Ground state of 7 particles with the Coulomb repulsion 1/r on a prolate spheroid

7 identical classical particles lie on the spheroid ρ² + (z/2)² = 1 (ρ is the distance from the z axis). Each of the 21 pairs adds v = 1/r, with r the straight-line distance. Enclose the lowest energy E₀ over all configurations.

Bounds are rounded outwards (lower ones down, upper ones up). Gaps come from the printed bounds.

The tangent in r² at r = 3.06 gives v ≥ 0.49019 − 0.017451r² (rounded outwards). All points lie in a ball of squared radius 4, so Σ_pairs r² ≤ 196, and E₀ ≥ 6.87. A regular 7-gon at ρ = 1 has the distances 0.868, 1.564, 1.95. Unrounded, they give v = 1.152, 0.6395, 0.5129, so E₀ ≤ 16.14.

The best of 600 numerical descents (point group C2), with its particles grouped by place on the meridian, and with distances and energies from the unrounded positions:
particles | ρ | z | azimuths φ (°) | nearest r | Σv within
1 | 0.125 | 1.984 | 225 | 1.343 | 0
2 | 0.86 to 0.91 | 0.85 to 1.03 | 0 134 | 1.34 to 1.46 | 0.6116
1 | 1 | 0 | 258 | 1.775 | 0
2 | 0.86 to 0.91 | −1.03 to −0.85 | 22 157 | 1.34 to 1.46 | 0.6116
1 | 0.125 | −1.984 | 292 | 1.343 | 0
Pairs between rows add 1.4295 (1 with 2), 0.4591 (1 with 3), 0.6520 (1 with 4), 0.2518 (1 with 5), 1.0943 (2 with 3), 1.8635 (2 with 4), 0.6520 (2 with 5), 1.0943 (3 with 4), 0.4591 (3 with 5), 1.4295 (4 with 5). The total, verified and rounded up, gives E₀ ≤ 10.609.

Let K(x, x′) = Σ_m K_m(s, s′) cos m(φ − φ′), s being the place on the meridian. If each K_m is a positive semidefinite form in a few functions of s, then Σ_ij K, with i = j included, is a sum of squares. Subtracting it and sharing the one-body terms among the pairs gives E₀ ≥ 21 min [v − 2K(x, x′) + W(x) + W(x′)] with W = −K(x, x)/6. With functions adapted to the trial configuration above, a semidefinite program picks K at sampled positions, and the minimum is then bounded rigorously on small cells that cover all positions. Its dual, the relaxed optimum, is a pair distribution that no configuration need have. The table gives its (uncertified) particle count and mean z in zones cut midway between the rows above, omitting zones with under 0.01 and merging neighbours whose means nearly coincide. Gaps are relative to 7a|v′(a)| = 5.22, with a = 1.34 the median nearest distance.
functions for m = 0, 1, … | relaxed optimum | lower bound | gap | seconds
3 1 | 1.83 at 1.91, 1.66 at 0.78, 1.67 at −0.75, 1.84 at −1.91 | 9.53 | 21% | 3.8
5 2 1 | 1.49 at 1.91, 1.12 at 0.91, 1.8 at −0.01, 1.1 at −0.89, 1.49 at −1.91 | 10.367 | 4.6% | 3.8
7 4 2 1 | 1.07 at 1.99, 1.7 at 0.95, 1.5 at −0.01, 1.67 at −0.96, 1.06 at −1.99 | 10.551 | 1.1% | 4.9
9 6 5 3 2 | 0.99 at 2, 2.47 at 0.83, 0.06 at 0.17, 2.49 at −0.83, 0.99 at −2 | 10.586 | 0.44% | 5.4
12 9 8 7 5 3 2 | 1 at 2, 2.49 at 0.83, 0.01 at ≈0, 2.5 at −0.83, 1 at −2 | 10.587 | 0.42% | 6.8

Of the best kernel's gap of 0.022 (with shares from unrounded values), 21% is the trial's Σ_ij K, led by m = 5 (8%), m = 1 (5%), m = 3 (4%) and m = 4 (3%). Passing from sampled positions to whole cells loses 5%, and the rest is pairs above the minimum.

The number n of particles with |z| < 2 cos(7π/16) ≈ 0.39 is 1 in the trial and 0.01 in the best kernel's relaxed optimum. Once n is fixed, pairs with two, one or no particles there can have separate minima. For n = 1 a new kernel gives 6 × 0.505033 + 15 × 0.503934 ≥ 10.589. One more kernel is made for n = 0 and one for n = 2 to 7 together (17 s in all), and each n takes the best bound from any kernel, the earlier ones included:
n | E, at least
0 | 10.587
1 | 10.589
2 | 10.598
3 | 10.613
4 to 7 | 10.626
Bounds above 10.609 rule out all but n = 0 to 2 for a ground state. In all, 10.587 ≤ E₀ ≤ 10.609, a gap of 0.42% against the tangent's 72%.